A few dressed operators in place of all of T1 and T2: 6 electrons in 7 orbitals of CrN(CN)₄⁻

CrN(CN)₄⁻, square pyramidal at the metal. Bond lengths in Å: C3–N4, C7–N8 1.17. We keep 6 electrons in 7 localized RHF/6-31G orbitals, and freeze the other 78. Filled in the mean field: 1 = σ(C3–N4), 2 = π(C3–N4), 3 = π(C7–N8). Empty: 4 = dx²−y²(Cr), 5 = π*(C3–N4), 6 = π*(C7–N8), 7 = σ*(C3–N4).

H = Σ h_pq E_pq + ½ Σ (pq|rs)(E_pq E_rs − δ_qr E_ps), where E_pq = a_p†a_q + b_p†b_q, and a and b annihilate up and down electrons. Our bounds are for this finite model, defined by these rounded integrals, with h_pq = h_qp, (pq|rs) = (qp|rs) = (rs|pq) and all others zero. Repulsion integrals under 4 were replaced by their mean field. All energies are in millihartree.
h11 = −3314, h22 = −2247, h33 = −1465, h44 = −1068, h55 = −1907, h66 = −1091, h77 = −1540, h12 = 19, h13 = 4, h16 = 4, h17 = 105, h23 = −7, h24 = −93, h25 = 73, h26 = 32, h34 = −6, h35 = −30, h36 = −36, h45 = 45, h46 = 45, h56 = −28, h57 = 11, h67 = −9
(11|11) = 853, (11|22) = 579, (11|33) = 150, (11|44) = 208, (11|55) = 580, (11|66) = 156, (11|77) = 750, (22|22) = 507, (22|33) = 152, (22|44) = 210, (22|55) = 517, (22|66) = 158, (22|77) = 551, (33|33) = 507, (33|44) = 210, (33|55) = 158, (33|66) = 517, (33|77) = 153, (44|44) = 743, (44|55) = 225, (44|66) = 225, (44|77) = 223, (55|55) = 553, (55|66) = 165, (55|77) = 576, (66|66) = 553, (66|77) = 159, (77|77) = 716
(12|12) = 76, (15|15) = 31, (17|17) = 153, (24|24) = 7, (25|25) = 157, (27|27) = 32, (34|34) = 7, (36|36) = 157, (57|57) = 47
(11|16) = −4, (11|17) = −57, (11|23) = −5, (11|24) = 41, (11|25) = −40, (11|26) = −19, (11|34) = −6, (11|35) = 14, (11|36) = 18, (22|17) = −33, (22|24) = 32, (22|25) = −38, (22|26) = −15, (22|34) = −6, (22|35) = 12, (22|36) = 19, (33|12) = −9, (33|17) = 9, (33|24) = −6, (33|25) = 19, (33|26) = 12, (33|34) = 32, (33|35) = −15, (33|36) = −38, (33|57) = −5, (44|17) = 23, (44|23) = 8, (44|24) = −44, (44|25) = 43, (44|34) = −44, (44|36) = 43, (44|45) = 21, (44|46) = 21, (55|17) = −19, (55|24) = 31, (55|25) = −16, (55|26) = −16, (55|34) = −7, (55|35) = 13, (55|36) = 21, (66|12) = −9, (66|17) = 10, (66|24) = −7, (66|25) = 21, (66|26) = 13, (66|34) = 31, (66|35) = −16, (66|36) = −16, (66|57) = −5, (77|17) = −43, (77|24) = 36, (77|25) = −26, (77|26) = −18, (77|34) = −8, (77|35) = 13, (77|36) = 20
(12|14) = 9, (12|15) = −7, (12|16) = −4, (12|57) = 54, (14|57) = 7, (15|27) = 30, (15|47) = 4, (17|23) = 4, (17|24) = −5, (17|25) = 117, (17|45) = 13, (17|56) = −6, (23|25) = 6, (23|36) = 6, (24|25) = −8, (25|36) = 6, (25|45) = 16, (25|56) = −7, (27|47) = 4, (34|36) = −8, (36|46) = 16, (36|56) = −7

Can we bound the energy E of the lowest singlet to within 0.15 with a few well-chosen sums of cubic operators? The variational 2-RDM (two-electron reduced density matrix) lower bound, or bootstrap, is a semidefinite program. Its unknowns are the one- and two-body moments (expectation values), and it minimizes ⟨H⟩ under conditions that the true state meets. The moments that it finds, the minimizer, need not be those of any state. They can be taken real, and averaged over spin rotations. We start with the sum rules ⟨N⟩ = 6, ⟨E_pq N⟩ = 6⟨E_pq⟩ and ⟨S²⟩ = 0, and with ⟨O†O⟩ ≥ 0 for every O that removes two electrons (the P condition), adds two (Q) or moves one (G). The three-index conditions T1 and T2 are large, so we impose them only on a few chosen operators, such as eigenvectors of their matrices at the current minimizer. Each can give a separate inequality, or a row of a small matrix, which covers their combinations too. At each step we try further conditions, shortlist them by their results, and from that list keep the cheapest that meets the target, or else the cheapest that gains at least nine tenths as much as the best.

For orbital 1, say, α1 = a1†a1, β1 = b1†b1, α1′ = 1 − α1, n1 = E11, m1 = 2 − n1, S1 is its spin, and z1 and d1 project on zero and double occupation. A configuration lists the number of electrons in each orbital. The upper bound comes from a truncated configuration-interaction (CI) trial state, here multireference CISD (up to two electrons moved from 2220000, 2200020 or 2020200), at −8892.267. Its main configurations, with their weights rounded down, are 2220000 93.1%, 2200020 3.1%, 2020200 2.6%, 1120101 0.56%, 0220002 0.16%, 2201010 0.08%. We build several such states with the help of full CI, which is affordable here, and pick one with a small error. Full CI also guides the search, by showing how much is left to gain. Numbers are computed in floating point unless they are called proved. Proved bounds are rounded outwards. Unproved energies and gains can be off by 1 in their last digit, as we round them so that they add up. Working uses the printed numbers, an expectation value given without working uses the unrounded moments, and a 0 may be a small number rounded.

Step 1. P, Q and G give −8893.638, which leaves a gap of 1.371. We show a few of the moments, rounded, in units of 10⁻⁴. We mostly pick ones that differ a lot from the trial state's, or that a test below depends on.
moment | meaning | trial state | minimizer
m1n7 | holes in σ(C3–N4) times electrons in σ*(C3–N4) | 130 | 148
m2m3 | holes in π(C3–N4) times holes in π(C7–N8) | 42 | 237
m2n6 | holes in π(C3–N4) times electrons in π*(C7–N8) | 43 | 232
m3n5 | holes in π(C7–N8) times electrons in π*(C3–N4) | 43 | 236
E71² | a pair from σ(C3–N4) to σ*(C3–N4) | −839 | −896
E12E75 | electrons from π(C3–N4) to σ(C3–N4) and from π*(C3–N4) to σ*(C3–N4) | −30 | −35
E51E72 | electrons from σ(C3–N4) to π*(C3–N4) and from π(C3–N4) to σ*(C3–N4) | 88 | −16
Against the trial state, the minimizer changes the terms of H that move no electrons by +2.67. Among the others, it saves most on moving two electrons from σ(C3–N4) and π(C3–N4) to π*(C3–N4) and σ*(C3–N4) (−1.43), then a pair from σ(C3–N4) to σ*(C3–N4) (−0.87), then a pair from π(C3–N4) to π*(C3–N4) (−0.79).
With K = n4 + n5 + n6 + n7 electrons excited, ⟨K(K − 1)⟩/⟨K⟩ would be 1 for double excitations alone. It is 1.07 in the trial state and 1.51 in the minimizer, whose excitations come in larger bunches.

Erdahl's T1 condition is ⟨O†O + OO†⟩ ≥ 0 for any sum O of products of three annihilators. The three-body terms cancel. T2 is like T1, but for products of a creator followed by two annihilators.
We count one eigenvector for each spin multiplet, and mark the quartets with a star. T1's lowest eigenvalues are −15, −14, −13, −11, −9.9, −8.9, −8.6, −7.6. T2's lowest eigenvalues are −56, −54, −29, −25, −21, −20, −19, −18. The lowest eigenvector of T2 begins 0.50 a3†b3a3 + 0.49 a6†a6b3 + 0.48 b6†b6b3 + 0.26 a3†b6a6 − 0.21 b7†b7b3. These terms carry 83% of its weight, and on their own give ⟨O†O + OO†⟩ = 2038, so the small terms are what makes it negative.

To find the numbered tests, we scan thousands of simple three-index inequalities at the minimizer, and pick a few that it breaks, favouring short ones with a large estimated gain.

(1) This tests the amplitude for moving two electrons from π(C3–N4) and π*(C3–N4) to σ(C3–N4) and σ*(C3–N4) with the T1 operators u = a1b1a7 and v = a1b2a5, writing (u,v) for ⟨u†v + vu†⟩.
(u,u) = ⟨α1β1α7 + α1′β1′α7′⟩ = ⟨½ n7 + z1 − ½ m1n7⟩ = ½(103) + 22 − ½(148) = −0.5, which is already impossible
(v,v) = ⟨α1β2α5 + α1′β2′α5′⟩ = ⟨½ n5 + ¼ m1m2 − ¼ m1n5 − ¼ m2n5 − ⅓ S1·S2 + ⅓ S1·S5 − ⅓ S2·S5⟩ = ½(656) + ¼(80) − ¼(77) − ¼(1237) − ⅓(−34) + ⅓(18) − ⅓(−25) ≈ 45
(u,v) = ⟨a7†b1†b2a5⟩ = ⟨⅓ E12E75 + ⅙ E72E15⟩ = ⅓(−35) + ⅙(−1) ≈ −11.8
For O = 5u + v, (O,O) = 25(−0.5) + 45 + 10(−11.8) = −85.5, which is impossible. The trial state gives 6.2.

T2′ extends T2 by letting each of its two squares add its own single annihilators, on any of the same orbitals, to O. Three sets in braces give the orbitals for each of O's three factors. Eigenvectors halfway to the trial state are taken at the mean of its moments and the minimizer's. Hastings's perturbative operators are [T, a_p] for empty p and [T†, a_p] for filled p, where T = ½ Σ (pi|qj) E_pi E_qj/(ε_i + ε_j − ε_p − ε_q), over filled i, j and empty p, q, has the double excitations of first-order perturbation theory, and ε is the diagonal of the Fock matrix.
A condition's cost is its number of Lagrange multipliers: one for an equation or inequality, and r(r + 1)/2 for each spin block with r rows, which makes 3724 for P, Q and G. Its gain is the rise in the bound when we add it and solve again.
To search for good orbitals for a type of condition, we estimate the gains of many choices, solve with up to three of the most promising, and list the best. Other candidates may just take the orbitals of a numbered test. In all we solve with 13 conditions, and list 12.
condition | cost | gain
lowest T1 eigenvector | 1 | 0.013
lowest T2 eigenvector | 1 | 0.005
(1) with any coefficients | 3 | 0.066
6 lowest T1 eigenvectors as separate inequalities | 6 | 0.016
6 lowest T2 eigenvectors as separate inequalities | 6 | 0.026
6 lowest T1 eigenvectors as one matrix | 21 | 0.024
6 lowest T1 eigenvectors halfway to the trial state as one matrix | 21 | 0.063
6 lowest T2 eigenvectors as one matrix | 21 | 0.028
6 lowest T2 eigenvectors halfway to the trial state as one matrix | 21 | 0.077
T1 on {1,2}{1,5}{1,7} | 76 | 0.458
T2′ on the commutators [H, a_p] | 231 | 0.000
T2′ on the perturbative operators | 231 | 0.045
We keep T1 on {1,2}{1,5}{1,7}, and the gap falls to 0.913.

Step 2.
moment | meaning | trial state | minimizer
m1m2 | holes in σ(C3–N4) times holes in π(C3–N4) | 63 | 71
m1n7 | holes in σ(C3–N4) times electrons in σ*(C3–N4) | 130 | 142
m2m3 | holes in π(C3–N4) times holes in π(C7–N8) | 42 | 327
m2n6 | holes in π(C3–N4) times electrons in π*(C7–N8) | 43 | 322
E52² | a pair from π(C3–N4) to π*(C3–N4) | −3256 | −3314
⟨K(K − 1)⟩/⟨K⟩ is 1.53, against 1.07 in the trial state.

T1's lowest eigenvalues are −11, −9.7, −8.4, −8.3, −6.5*, −6.4*, −6.2, −5.9. T2's lowest eigenvalues are −46, −43, −36, −26, −19, −17, −13, −12*. The lowest eigenvector of T2 begins 0.52 a6†a6b3 + 0.52 b6†b6b3 + 0.46 a3†b3a3 + 0.27 a3†b6a6 + 0.15 b5†b5b2. These terms carry 85% of its weight, and on their own give ⟨O†O + OO†⟩ = 1698.

(2) This tests the amplitude for moving two electrons from π(C3–N4) and π*(C3–N4) to σ(C3–N4) and σ*(C3–N4) with the T2 operators u = b2†a1a7 and v = b1†a1a5.
(u,u) = ⟨α1β2′α7 + α1′β2α7′⟩ = ⟨½ m1 − ¼ m1m2 − ¼ m1n7 + ¼ m2n7 + ⅓ S1·S2 + ⅓ S1·S7 + ⅓ S2·S7⟩ = ½(100) − ¼(71) − ¼(142) + ¼(73) + ⅓(−27) + ⅓(−33) + ⅓(15) = 0
(v,v) = ⟨α1β1′α5 + α1′β1α5′⟩ = ⟨½ m1 − z1 + ⅔ S1·S5⟩ = ½(100) − 23 + ⅔(15) = 37
(u,v) = ⟨−a7†b1†b2a5⟩ = ⟨−⅓ E12E75 − ⅙ E72E15⟩ = −⅓(−28) − ⅙(−1) = 9.5
For O = 5u − v, (O,O) = 25(0) + 37 − 10(9.5) = −58, which is impossible. The trial state gives 5.1.

We solve with 12 conditions, and list 10.
condition | cost | gain
lowest T1 eigenvector | 1 | 0.021
lowest T2 eigenvector | 1 | 0.010
(2) alone | 1 | 0.140
6 lowest T1 eigenvectors as separate inequalities | 6 | 0.057
6 lowest T2 eigenvectors as separate inequalities | 6 | 0.036
6 lowest T1 eigenvectors as one matrix | 13 | 0.065
6 lowest T1 eigenvectors halfway to the trial state as one matrix | 13 | 0.081
6 lowest T2 eigenvectors as one matrix | 21 | 0.044
6 lowest T2 eigenvectors halfway to the trial state as one matrix | 21 | 0.088
T1 on {1,2}{5,7}{5,7} | 39 | 0.077
We keep (2) alone, and the gap falls to 0.773.

Step 3. The unit is now 10⁻⁵.
moment | meaning | trial state | minimizer
d7 | σ*(C3–N4) doubly occupied | 196 | 215
z1 | σ(C3–N4) empty | 191 | 219
m2m3 | holes in π(C3–N4) times holes in π(C7–N8) | 420 | 1923
m2n6 | holes in π(C3–N4) times electrons in π*(C7–N8) | 429 | 1902
E52² | a pair from π(C3–N4) to π*(C3–N4) | −32563 | −33087
⟨K(K − 1)⟩/⟨K⟩ is 1.35, against 1.07 in the trial state.

T1's lowest eigenvalues are −127, −94, −90*, −88*, −75, −70, −59, −51. T2's lowest eigenvalues are −263, −252, −204, −174, −151, −134, −119*, −115. The lowest eigenvector of T2 begins 0.45 b6†b6b3 + 0.45 a6†a6b3 + 0.41 a3†b3a3 + 0.23 a3†b6a6 − 0.22 b2†b3b2. These terms carry 67% of its weight, and on their own give ⟨O†O + OO†⟩ = 2380.

(3) This tests the spins and occupations of σ(C3–N4), π*(C3–N4) and σ*(C3–N4) with the T2 operators u = b7†a5a7 and v = b1†a1a5.
(u,u) = ⟨α5α7β7′ + α5′α7′β7⟩ = ⟨½ n7 − d7 + ⅔ S5·S7⟩ = ½(1008) − 215 + ⅔(−266) ≈ 112
(v,v) = ⟨α1β1′α5 + α1′β1α5′⟩ = ⟨½ m1 − z1 + ⅔ S1·S5⟩ = ½(1022) − 219 + ⅔(149) ≈ 391
(u,v) = ⟨a1†b7†b1a7⟩ = ⟨−⅔ S1·S7⟩ = −⅔(−333) = 222
For O = 7u − 4v, (O,O) = 49(112) + 16(391) − 56(222) = −688, which is impossible. The trial state gives 36.

We solve with 12 conditions, and list 10.
condition | cost | gain
lowest T1 eigenvector | 1 | 0.005
lowest T2 eigenvector | 1 | 0.001
(3) with any coefficients | 3 | 0.013
6 lowest T1 eigenvectors as separate inequalities | 6 | 0.015
6 lowest T2 eigenvectors as separate inequalities | 6 | 0.025
12 lowest T2 eigenvectors as separate inequalities | 12 | 0.032
6 lowest T1 eigenvectors as one matrix | 13 | 0.019
6 lowest T1 eigenvectors halfway to the trial state as one matrix | 13 | 0.030
6 lowest T2 eigenvectors as one matrix | 21 | 0.031
T1 on {1,2}{1,2}{1,5,6,7} | 111 | 0.039
We keep T1 on {1,2}{1,2}{1,5,6,7}, and the gap falls to 0.734.

Step 4. The unit is now 10⁻⁴.
moment | meaning | trial state | minimizer
m2m3 | holes in π(C3–N4) times holes in π(C7–N8) | 42 | 177
m2n6 | holes in π(C3–N4) times electrons in π*(C7–N8) | 43 | 175
E32 | an electron from π(C3–N4) to π(C7–N8) | 19 | 25
E52² | a pair from π(C3–N4) to π*(C3–N4) | −3256 | −3303
E71E52 | electrons from σ(C3–N4) to σ*(C3–N4) and from π(C3–N4) to π*(C3–N4) | −1354 | −1386
Against the trial state, the minimizer changes the terms of H that move no electrons by +1.77. Among the others, it saves most on moving a pair from π(C3–N4) to π*(C3–N4) (−0.74), then two electrons from σ(C3–N4) and π(C3–N4) to π*(C3–N4) and σ*(C3–N4) (−0.70), then a pair from σ(C3–N4) to σ*(C3–N4) (−0.48).
⟨K(K − 1)⟩/⟨K⟩ is 1.34, against 1.07 in the trial state.

T1's lowest eigenvalues are −14, −9.8, −9.5*, −9.4*, −7.4, −6.6, −5.9, −5.4. T2's lowest eigenvalues are −31, −29, −18, −16, −14, −13*, −13, −12. The lowest eigenvector of T2 begins 0.47 a6†a6b3 + 0.47 b6†b6b3 + 0.43 a3†b3a3 − 0.25 a7†a7b3 + 0.25 a3†b6a6 − 0.25 b7†b7b3. These terms carry 81% of its weight, and on their own give ⟨O†O + OO†⟩ = 1488.

(4) This tests the amplitude for moving an electron from π(C3–N4) to π(C7–N8) with the T2 operators u = b3†a3a5 and v = b3†a2a5.
(u,u) = ⟨α3β3′α5 + α3′β3α5′⟩ = ⟨½ m3 − z3 + ⅔ S3·S5⟩ = ½(676) − 336 + ⅔(−4) ≈ −0.7, which is already impossible
(v,v) = ⟨α2β3′α5 + α2′β3α5′⟩ = ⟨½ m2 − ¼ m2m3 − ¼ m2n5 + ¼ m3n5 + ⅓ S2·S3 + ⅓ S2·S5 + ⅓ S3·S5⟩ = ½(647) − ¼(177) − ¼(1211) + ¼(147) + ⅓(1) + ⅓(−30) + ⅓(−4) = 2.25
(u,v) = ⟨−a3†a2 + a3†a2β3′ + a3†a2α5⟩ = ⟨−½ E32 + ½ m3E32 + ⅙ E32n5 − ⅙ E52E35⟩ = −½(25) + ½(7) + ⅙(7) − ⅙(−6) ≈ −6.8
For O = 2u + v, (O,O) = 4(−0.7) + 2.25 + 4(−6.8) = −27.75, which is impossible. The trial state gives 11.4. Mixing in 27.75/39.15 ≈ 71% of the trial state would repair it, so alone it can close at most that much of the gap.

We solve with 12 conditions, and list 10.
condition | cost | gain
lowest T1 eigenvector | 1 | 0.007
lowest T2 eigenvector | 1 | 0.002
(4) alone | 1 | 0.003
6 lowest T1 eigenvectors as separate inequalities | 6 | 0.015
6 lowest T2 eigenvectors as separate inequalities | 6 | 0.033
12 lowest T1 eigenvectors as separate inequalities | 12 | 0.025
6 lowest T1 eigenvectors as one matrix | 13 | 0.018
6 lowest T2 eigenvectors as one matrix | 16 | 0.040
12 lowest T2 eigenvectors as one matrix | 58 | 0.056
T1 on {1}{7}{2,3,4,5,6} | 70 | 0.031
We keep the 12 lowest T2 eigenvectors as one matrix, and the gap falls to 0.678.

Step 5. The unit is now 10⁻⁵.
moment | meaning | trial state | minimizer
z3 | π(C7–N8) empty | 3341 | 3362
m3n5 | holes in π(C7–N8) times electrons in π*(C3–N4) | 429 | 1132
n5n6 | electrons in π*(C3–N4) times electrons in π*(C7–N8) | 416 | 1099
S2·S3 | spin correlation of π(C3–N4) and π(C7–N8) | −2 | −49
E71E52 | electrons from σ(C3–N4) to σ*(C3–N4) and from π(C3–N4) to π*(C3–N4) | −13540 | −13854

T1's lowest eigenvalues are −91, −78, −70, −57*, −56*, −47, −41, −38. T2's lowest eigenvalues are −218, −194, −141, −111, −104, −97, −94*, −91. The lowest eigenvector of T2 begins 0.45 a6†a6b3 + 0.43 b6†b6b3 + 0.34 a3†b3a3 − 0.24 b5†b7b3 − 0.23 a5†a7b3. These terms carry 61% of its weight, and on their own give ⟨O†O + OO†⟩ = 13727.

(5) This tests a diagonal element of T2 on π(C3–N4) and π(C7–N8), with u = b3†a2a3.
(u,u) = ⟨α2α3β3′ + α2′α3′β3⟩ = ⟨½ m3 − z3 + ⅔ S2·S3⟩ = ½(6753) − 3362 + ⅔(−49) ≈ −18.2, which is impossible. The trial state gives 8.5.

We solve with 11 conditions, and list 10.
condition | cost | gain
lowest T1 eigenvector | 1 | 0.006
T2 on {3}†{2}{3} | 4 | 0.001
6 lowest T1 eigenvectors as separate inequalities | 6 | 0.015
6 lowest T2 eigenvectors as separate inequalities | 6 | 0.026
6 lowest T1 eigenvectors as one matrix | 13 | 0.017
6 lowest T2 eigenvectors halfway to the trial state as one matrix | 16 | 0.061
6 lowest T2 eigenvectors as one matrix | 21 | 0.045
12 lowest T1 eigenvectors as one matrix | 58 | 0.046
T2 on {1,2}†{7}{1,2,5} | 99 | 0.041
6 lowest T2 eigenvectors in one matrix with those kept | 139 | 0.098
We keep the 6 lowest T2 eigenvectors in one matrix with those kept, and the gap falls to 0.580.

Step 6. The unit is now 10⁻⁴.
moment | meaning | trial state | minimizer
m2n6 | holes in π(C3–N4) times electrons in π*(C7–N8) | 43 | 55
m3n7 | holes in π(C7–N8) times electrons in σ*(C3–N4) | 6 | 24
n6n7 | electrons in π*(C7–N8) times electrons in σ*(C3–N4) | 6 | 24
S2·S3 | spin correlation of π(C3–N4) and π(C7–N8) | 0 | 4
E71E52 | electrons from σ(C3–N4) to σ*(C3–N4) and from π(C3–N4) to π*(C3–N4) | −1354 | −1389

T1's lowest eigenvalues are −8.4, −7.4, −6.2, −5.6, −4.3, −3.4, −3.2*, −3.1*. T2's lowest eigenvalues are −14, −12, −12, −10, −9.4, −8.5, −8.1, −7.8*. The lowest eigenvector of T2 begins 0.40 a2†a5b2 + 0.28 a2†b6a3 − 0.22 a6†b6a5 − 0.21 a2†b5a2 + 0.19 b2†b5b2 − 0.19 a2†a3b2. These terms carry 40% of its weight, and on their own give ⟨O†O + OO†⟩ = 20.

(6) This tests the spins and occupations of π(C3–N4), π(C7–N8) and π*(C7–N8) with the T1 operators u = a2b3a6 and v = b2a3a6.
(u,u) = ⟨α2β3α6 + α2′β3′α6′⟩ = ⟨½ n6 + ¼ m2m3 − ¼ m2n6 − ¼ m3n6 − ⅓ S2·S3 + ⅓ S2·S6 − ⅓ S3·S6⟩ = ½(665) + ¼(55) − ¼(55) − ¼(1325) − ⅓(4) + ⅓(−5) − ⅓(−1) ≈ −1.4, which is already impossible
(v,v) = ⟨β2α3α6 + β2′α3′α6′⟩ = ⟨½ n6 + ¼ m2m3 − ¼ m2n6 − ¼ m3n6 − ⅓ S2·S3 − ⅓ S2·S6 + ⅓ S3·S6⟩ = ½(665) + ¼(55) − ¼(55) − ¼(1325) − ⅓(4) − ⅓(−5) + ⅓(−1) = 1.25
(u,v) = ⟨−a2†b3†b2a3⟩ = ⟨⅔ S2·S3⟩ = ⅔(4) ≈ 2.7
For O = 2u − v, (O,O) = 4(−1.4) + 1.25 − 4(2.7) = −15.15, which is impossible. The trial state gives 4.3. So alone it can close at most 15.15/19.45 ≈ 78% of the gap.

condition | cost | gain
lowest T1 eigenvector | 1 | 0.011
(6) alone | 1 | 0.006
6 lowest T1 eigenvectors as separate inequalities | 6 | 0.030
6 lowest T2 eigenvectors as separate inequalities | 6 | 0.040
12 lowest T1 eigenvectors as separate inequalities | 12 | 0.035
6 lowest T1 eigenvectors as one matrix | 21 | 0.041
6 lowest T2 eigenvectors as one matrix | 21 | 0.061
6 lowest T2 eigenvectors halfway to the trial state as one matrix | 21 | 0.073
T2 on {3,5}†{3}{2,6} | 46 | 0.012
6 lowest T2 eigenvectors in one matrix with those kept | 256 | 0.110
We keep the 6 lowest T2 eigenvectors in one matrix with those kept, and the gap falls to 0.470.

We stop here, at our limit of six steps.

These six additions cost 641, and fall short of the target. Leaving out each addition in turn would lose 0.103, 0.103, 0.018, 0.000, 0.000 and 0.110. For comparison, P, Q and G would leave 0.380 with all of T1 at a cost of 6958, or 0.073 with all of T2′ at a cost of 74781.

For the conditions that we kept, the Lagrange multipliers write H as a constant plus terms with nonnegative expectation values (a sum-of-squares certificate, too long to print). Rounding them and the trial state, checking in exact arithmetic and rounding the result outwards proves −8892.737 ≤ E ≤ −8892.266.
Evaluating the certificate in the trial state shows where the remaining gap is, rounded so as to add up: 0.049 in P, 0.035 in Q, 0.273 in G, 0.002 in T1 on {1,2}{1,5}{1,7}, 0.016 in (2), 0.014 in T1 on {1,2}{1,2}{1,5,6,7} and 0.081 in step 6's addition. The other conditions have under 0.001 each. Full CI gives −8892.331, so 0.064 of the gap is the trial state's own error.